The best shape of cluster for the Hubbard model on the frustrated diamond chain at n = 1

Spin-½ electrons move on an infinite one-dimensional lattice with sites A, B and C in each cell. Each cell's bonds, with the far end's cell offset in brackets, are of two types:
  α (sides): A–B, A–C, B–A(1), C–A(1), with t = 1
  β (short diagonals): B–C, with t = −0.5
Coordination numbers are 4 for A, and 3 for B and C.

  H = −Σ_bonds t T_ij + Σ_sites U d_i,

with T_ij = Σ_σ (c†_iσ c_jσ + h.c.), n_i = n_i↑ + n_i↓ and d_i = n_i↑ n_i↓. Here U = 6. There is n = 1 electron per site, and e is the ground-state energy per site.

Which of these clusters of five sites gives the highest lower bound on e? Sites are named by position, so B1 is site B of cell 1.
  (a) A0 B0 A1 B1 C1
  (b) B0 C0 A1 B1 C1
  (c) A0 B0 C0 A1 B1

Bounds are rounded outwards (lower ones down, upper ones up). Gaps come from the printed numbers.

Averaging a ground state over the lattice's symmetries keeps its energy and gives equivalent terms equal means. The equivalent sites are B ~ C. So if a cluster operator h has the same total coefficient, for each type of term, as one cell of H − μ Σ n_i, then 3e − 3μ = ⟨h⟩, which is at least the lowest level λ of h over all sectors of particle number and Sᶻ. Each bound has its own best μ, and a cluster's means refer to a mixture of the lowest states of h with the right density. A cell has four α bonds and one β bond, so with the sites numbered as listed, equal weights are:
cluster | bonds | shape | weight of a bond (α, β) | of a site (A, B)
(a) | α 12 23 34 35, β 45 | triangle, two dangling sites | 1, 1 | 1/2, 2/3
(b) | α 13 23 34 35, β 12 45 | two triangles | 1, 1/2 | 1, 1/2
(c) | α 12 13 24 34 45, β 23 | two triangles, one dangling site | 4/5, 1 | 1/2, 2/3

Upper bounds come from trial states. Uncorrelated sites, filled at random so as to minimize just the on-site terms, have energy 0. A Hartree–Fock state (local spins up to 0.45, a net spin of 0.17 per site) gives e ≤ −0.4119. Matrix-product states of bond dimension 16 and 40 give e ≤ −0.4691 and −0.4696, the last with Sᶻ = 1/2 per cell. A gap is the distance from a lower bound to −0.4696, relative to the energy 0.4696 gained over the uncorrelated sites.

Each bound is at its best μ. N lists the particle numbers in one optimal mixture, with uncertified probabilities.
cluster | equal weights | optimized weights | gap | N | seconds
(a) | −0.8529 | −0.6976 | 49% | 4 (0.076), 5 (0.837), 6 (0.087) | 0.1
(b) | −0.6407 | −0.6407 | 36% | 5 | <0.1
(c) | −0.6599 | −0.5927 | 26% | 5 (0.99), 6 (0.01) | 0.2

Cluster (c) is best after optimization, while with equal weights (b) is best. Here a cluster with more bonds always gives the better optimized bound. Reweighting helps (a) most, by 0.1553.

The weights of (a), at μ = 2.92, round to
  h = −0.5 T_12 − 1.41 T_23 − 2.09(T_34 + T_35)/2 + 0.5 T_45 − 0.18 d_1 + 6.18 d_3 + 7.21 d_2 + 4.79(d_4 + d_5)/2 + 0.15 n_1 − 3.07 n_3 − 3.42 n_2 − 2.42(n_4 + n_5)/2.
With 0, 1, 2, … electrons the lowest levels are about 0.00, −4.94, −8.35, −9.99, −10.849, −10.853, −10.855, −10.34, −8.50, −4.72, 0.48. The proved minimum gives e ≥ [−10.8552 + 2.92 × 3]/3 = −0.6984. A separate certificate, not shown, has less rounded coefficients, and its own minimum over all particle numbers gives −0.6976.

For (c), at μ = 3.5, h is the sum over rows of the coefficient times the average of the operators.
operators | equal share | mean at equal shares (uncertified) | optimized coefficient, rounded
T_ij on α bonds, total −4:
  T_12, T_13 | 2/5 | 0.88 | −1.4
  T_24, T_34 | 2/5 | 0.61 | −2.16
  T_45 | 1/5 | 1.13 | −0.44
d_i on A, total 6:
  d_1 | 1/2 | 0.09 | 0.71
  d_4 | 1/2 | 0.10 | 5.29
d_i on B and C, total 12:
  d_2, d_3 | 2/3 | 0.06 | 11.86
  d_5 | 1/3 | 0.07 | 0.14
n_i on A, total −3.5:
  n_1 | 1/2 | 1.02 | −0.51
  n_4 | 1/2 | 1.00 | −2.99
n_i on B and C, total −7:
  n_2, n_3 | 2/3 | 0.98 | −6.83
  n_5 | 1/3 | 1.01 | −0.17
The terms that leave no choice add 0.5 T_23.
The levels are about 0.00, −4.62, −8.55, −11.32, −12.06, −12.278, −12.270, −11.83, −10.84, −7.39, −3.00. The proved minimum gives e ≥ [−12.2781 + 3.5 × 3]/3 = −0.5927. Equal weights let ⟨T_45⟩ exceed ⟨T_24⟩ by 0.52, and the optimum brings both to about 0.75.

The gap 0.1231 of (c) splits among the terms of H by the difference of their uncertified means:
term | coefficient per site | mean in the bound | in the best trial state | part of the gap
T_ij on α bonds | −4/3 | 0.75493 | 0.61601 | 0.1852
T_ij on β bonds | 1/6 | −0.02107 | −0.02047 | 0.0001
d_i on A | 2 | 0.09551 | 0.09414 | −0.0027
d_i on B and C | 4 | 0.05661 | 0.04170 | −0.0596
These approximate parts add up to 0.1230.

Two shapes can share H, each adding its own λ. Pairing (c) with (b) gives −0.5859, and pairing it with (a) gains nothing at this precision.

Result: −0.5859 ≤ e ≤ −0.4696, a gap of 25%. The lower bound comes from pairing (c) with (b), by a separate certificate that is not shown. The best mean-field energy found, −0.4119, is too high by 0.0577 to 0.1740.

With U tripled, the optimized bounds become (a) −0.2535, (b) −0.2448 and (c) −0.2278, so the lead is unchanged.